6 repelling beads joined by 8 springs into two beads bridged by strands of 1, 2, 2 and 3 springs

Classical beads a to f move in three dimensions. Each of the springs ab, ac, ad, af, bc, bd, be, ef has the energy r²/2, and each of the 15 pairs of beads adds 1/r, r being their distance. Springs can cross. Enclose the lowest energy E₀.

Bounds are rounded outwards (lower ones down, upper ones up), the best c down, and energies in other dimensions up. Gaps come from the printed bounds.

For any w > 0, 1/r ≥ m(w) − wr²/2 with m = (3/2)w^(1/3), and equality at w = 1/r³. Giving each pair a weight w leaves Σ m(w) plus a quadratic form in the positions, with the matrix Ω = L − L(w), where L is the springs' graph Laplacian and L(w) that of the weights. So Ω ⪰ 0 proves E₀ ≥ Σ m(w).

Equal weights. The degrees are 4, 4, 2, 2, 2, 2, and det(λ − L) = λ(λ − 2)(λ² − 6λ + 6)(λ² − 8λ + 14). Its lowest nonzero root, 1.2679, must cover the eigenvalue 6w of L(w), so w = 0.2113 (rounded down) and E₀ ≥ 13.40.

Paths. There are 8, 7 pairs at graph distances D = 1, 2. Try w = c/D³. By Cauchy–Schwarz a pair's r² is at most D times the sum of r² along a shortest path, so it loads each spring there by c/D², shared equally among such paths. The loads, divided by c, are
af be: 1 + 3/4 = 1.75
ac ad bc bd: 1 + (3/2)/4 = 1.375
ab ef: 1 + 1/4 = 1.25
Loads up to 1 keep Ω ⪰ 0, so c ≈ 0.5714. The unrounded c gives m ≈ 1.2447, 0.6224 and E₀ ≥ 14.31. Testing Ω directly allows c = 0.6818, for 15.18.

Free weights. E is convex in the Gram matrix of the beads, so its minimum in 5 dimensions is easy to find, and its unrounded distances give the best w, here rounded down.
pairs | D | r | w | m
ab | 1 | 0.984 | 1.05 | 1.524595
ac ad bc bd | 1 | 1.138 | 0.678 | 1.317754
af be | 1 | 1.281 | 0.475 | 1.170368
ef | 1 | 1.116 | 0.72 | 1.344421
ae bf | 2 | 1.655 | 0.22 | 0.905522
cd | 2 | 1.660 | 0.218 | 0.902769
ce cf de df | 2 | 2.132 | 0.103 | 0.703132
Ω has the diagonal 0.899, 0.899, 0.22, 0.22, 0.379, 0.379, and exact elimination finds only the positive pivots 0.899, 0.896, 0.001, 0.001, 0.003. So E₀ ≥ 16.0071. Weights of 14 digits (<0.01 s) give 16.013596, and with the best of 150 descents in 3D,
16.013596 ≤ E₀ ≤ 16.013597.

Relative to the upper bound, the gap is 16% with equal weights, 11% with paths, 5.2% with the best c and under 0.0001% with free weights. The relaxed optimum spans 3 dimensions (numerically), with Σx² = 3.70, 1.38, 1.11 along its principal axes. The best energies found in 1D (19.0017) and in 2D (16.4002) obey the same bound.